Free energy of the spin-½ transverse-field Ising antiferromagnet on the square-centred square–octagon lattice with two types of bond at T = 2

The infinite square-centred square–octagon lattice has sites A to E in each cell (x,y). With a bare letter meaning cell 0, the bonds of type 1 are the translates of A–B, A–C, A–D, B–C, B–E, C–D, C–E and D–E; those of type 2 are the translates of A–E(0,−1) and B–D(−1,0). Each site has Pauli matrices X, Y, Z, and H is the sum of XᵢXⱼ over bonds of type 1, (1/4) XᵢXⱼ over bonds of type 2 and −2 Zᵢ over sites. Bound f = −T ln tr e^(−H/T) per site.

Bounds are rounded outwards (lower ones down, upper ones up). Gaps and their scale Δ come from the printed numbers, and Δ is rounded up.

Cover the lattice with copies of a tile of N sites. The product of their Gibbs states gives Nf ≤ −T ln tr e^(−H_tile/T) + ⟨cut bonds⟩ (Gibbs–Bogoliubov). For a lower bound, put bonds related by H's symmetries in one class, and divide each coupling in the tile by the share of its class that the tiles keep. H is then the mean of that tiling's symmetric images, and as f is concave in H, Nf is at least the scaled tile's free energy.

The tile 1 = A, 2 = B, 3 = C, 4 = D, 5 = E has the trace e^(5.40) + e^(4.29) + e^(3.75) + 2e^(3.12) + e^(2.45) + … ≈ 440.6, and the cut bonds average zero, so f ≤ −2.4352. It lacks a class of bond, and so gives no lower bound.

These are the bounds from the tiles found to keep the most squared coupling, with times that leave out that search.
N | bonds kept | f ≥ | f ≤ | time
5 | 8 of 10 | – | −2.4352 | 0.02 s
10 | 17 of 20 | −2.4507 | −2.4362 | 0.6 s

Now order the sites by y, then x, then letter. Give each a shield, a few earlier sites, and let h be its bonds to earlier sites plus its field. By strong subadditivity, f is at least the mean over sites of ⟨h⟩ − T[S(site and shield) − S(shield)]. Each term alone is at least −T ln λmax(R), where R is e^(−h/T) traced over the site.
A has the earlier neighbour E(0,−1), and R = 3.105. Its shield then grows by D(−1,0), E(1,−1), E(−1,0).
B has the earlier neighbours A, D(−1,0), and R has eigenvalues 3.253 (×2), 3.559 (×2). Its shield then grows by E(1,−1), E(−1,0).
C has the earlier neighbours B, A, and R has eigenvalues 3.086 (×2), 4.356 (×2). Its shield then grows by E(1,−1), E(−1,0).
D has the earlier neighbours C, A, and R has eigenvalues 3.086 (×2), 4.356 (×2). Its shield then grows by B, E(1,−1).
E has the earlier neighbours D, C, B, and R has eigenvalues 3.386 (×6), 6.231 (×2). Its shield then grows by E(−1,0).
So −(2/5) ln(3.105 × 3.559 × 4.356 × 4.356 × 6.231) gives f ≥ −2.88. The Markov entropy decomposition instead minimizes that mean over density matrices that agree wherever their images under H's symmetries overlap, with shields grown to k sites. Its gap to the best tiling's f ≤ −2.4362 is given relative to Δ = 1.06, the most that the best lower bound lets f lie below −T ln 2.
k | unknown averages | f ≥ | gap/Δ | time
1 | 54 | −2.4625 | 2.5% | 0.2 s
2 | 64 | −2.4600 | 2.2% | 0.2 s
3 | 191 | −2.4415 | 0.50% | 0.3 s
4 | 988 | −2.4407 | 0.42% | 2 s

These are some uncertified averages in the density matrices that attain those bounds, with a dash where none of them holds the sites.
average | k = 1 | k = 2 | k = 4
⟨XX⟩ on A, B | −0.309 | −0.309 | −0.272
⟨XX⟩ on A, C | −0.143 | −0.142 | −0.145
⟨XX⟩ on A, E(0,−1) | −0.149 | −0.102 | −0.082
⟨Z⟩ on A | 0.679 | 0.680 | 0.694
⟨Z⟩ on C | 0.714 | 0.714 | 0.710
⟨XX⟩ on A, D(−1,0) | 0.354 | 0.089 | 0.027
⟨XX⟩ on E(0,−1), D(−1,0) | – | −0.582 | −0.007
⟨XX⟩ on D, B | 0.602 | 0.601 | 0.207

For comparison, the high-temperature series −T ln 2 − (45/16)T⁻¹ + (4/5)T⁻² + (4045/1536)T⁻³ is no bound. It is set beside the bounds on f here.
T | k = 3 ≥ | tiles ≤ | series
8 | −5.881 | −5.878 | −5.879
4 | −3.398 | −3.394 | −3.385
2 | −2.442 | −2.436 | −2.263
1 | −2.203 | −2.191 | −0.072
1/2 | −2.176 | −2.160 | 18.296